Casimir inequalities for the spin-(2, ½, ½, ½) Heisenberg chain of corner-sharing triangular bipyramids

Each cell n ∈ ℤ has spins aₙ, bₙ, cₙ and dₙ of lengths 2, ½, ½ and ½ (ħ = 1), and

H = Σₙ [aₙ·bₙ + aₙ·cₙ + aₙ·dₙ + bₙ·aₙ₊₁ + cₙ·aₙ₊₁ + dₙ·aₙ₊₁ + bₙ·cₙ + bₙ·dₙ + cₙ·dₙ].

Bound the ground-state energy per cell, e, in exact rationals by adding angular momenta.

Bounds are rounded outwards (lower ones down, upper ones up). The gap and percentages come from the printed bounds, and the one after “at most” is rounded up.

Averaged over n, let x = ⟨aₙ·bₙ + aₙ·cₙ + aₙ·dₙ + bₙ·aₙ₊₁ + cₙ·aₙ₊₁ + dₙ·aₙ₊₁⟩/6 and y = ⟨bₙ·cₙ + bₙ·dₙ + cₙ·dₙ⟩/3, so that e = 6x + 3y. A block here is two groups of spins, with one coupling inside each and one between them. The pairs in a group of total length A add up to [A(A + 1) − Σs(s + 1)]/2, and groups of lengths A ≥ B have a scalar product in [−B(A + 1), AB]. A block's lowest level, averaged over its images under the lattice's symmetries, is a linear inequality on the means, and a linear program combines these.

Single bonds give x ≥ −3/2 and y ≥ −3/4, so e ≥ −9 − 9/4 = −45/4 = −11.25.

Blocks of three spins:
- b₁·(a₁ + a₂) ≥ −½×(4 + 1), so x ≥ −5/4 (the last optimum had −3/2).
- With b₁ + c₁ of length 0 or 1, a₁·(b₁ + c₁) + 3 b₁·c₁ is at least 0 − 9/4 = −9/4 or −3 + 3/4 = −9/4, so 2x + 3y ≥ −9/4 (was −21/4).
Then e = 4x + (2x + 3y) ≥ −5 − 9/4 = −29/4 = −7.25. An optimal point is x = −5/4, y = 1/12.

Blocks of four spins:
- With b₁ + c₁ of length 0 or 1, (a₁ + a₂)·(b₁ + c₁) + 5 b₁·c₁ is at least 0 − 15/4 = −15/4 or −5 + 5/4 = −15/4, so 4x + 5y ≥ −15/4 (was −55/12).
Then e = (18/5)x + (3/5)(4x + 5y) ≥ −9/2 − 9/4 = −27/4 = −6.75. An optimal point is x = −5/4, y = 1/4. Such blocks of five or six gain nothing in x and y alone.

All two-group blocks of up to six among seven consecutive spins (ordered a₁, b₁, c₁, d₁, a₂, …), with 7 unknowns, stay at −27/4.

From above, take products of blocks in which two groups at full length are coupled to their least total spin. The projection theorem gives the moments, and a bond between blocks has their product. Periods of 1 and 2 cells were searched.
- Single spins, repeated every cell: point a₁ up and b₁, c₁, d₁ down. Then x = −1 and y = 1/4, so e ≤ −21/4 = −5.25.
- Pairs: nothing lower was found.
- Up to four spins, repeated every two cells: couple a₂ + a₃ (spin 4) with b₂ + c₂ (spin 1) to total spin 3, pointing up, so that, for example, ⟨a₂·b₂⟩ = −5/4, ⟨aᶻ₂⟩ = 15/8 and ⟨bᶻ₂⟩ = −3/8; point b₁, c₁, d₁, d₂ down. Then x = (−8×15/16 − 4×5/4)/12 = −25/24 and y = (4×1/4 + 2×3/16)/6 = 11/48, so e ≤ −89/16 = −5.5625.

Numerically, locally translation-invariant density matrices on 9 spins certify e ≥ −6.75001 (0.9 s for the best cluster tried), and a matrix-product state of bond dimension 32 certifies e ≤ −6.500 (1 s). The gap between the rational bounds −27/4 and −89/16 is 1.19, about 18% of |e| ≈ 6.500. By the numerical bounds, the rational lower bound's own error is at most 22% of that gap.

The matrix-product state has x = −1.2085 and y = 0.2500 (uncertified). Its excess over −27/4, which includes its own error, is the sum of each inequality's slack times its multiplier:

inequality | slack | multiplier | product
x ≥ −5/4 | 0.0415 | 18/5 | 0.1494
4x + 5y ≥ −15/4 | 0.1660 | 3/5 | 0.0996

These products, from the rounded means, add up to 0.2490.

With coupling J on the y bonds, e = 6x + 3Jy. Other blocks then matter too:
- With b₁ + c₁ + d₁ of length ½ or 3/2, 3 (a₁ + a₂)·(b₁ + c₁ + d₁) + 10 (b₁·c₁ + b₁·d₁ + c₁·d₁) is at least −15/2 − 15/2 = −15 or −45/2 + 15/2 = −15, so 3x + 5y ≥ −5/2.
- (b₁ + c₁ + d₁)² ≥ 3/4 (spin ½ or more) puts its three pairs' sum at or above (3/4 − 3×3/4)/2, so y ≥ −1/4.

J | optimal x, y | e ≥
0 to 10/3 | −5/4, 1/4 | −15/2 + (3/4)J
10/3 to 4 | −5/12, −1/4 | −5/2 − (3/4)J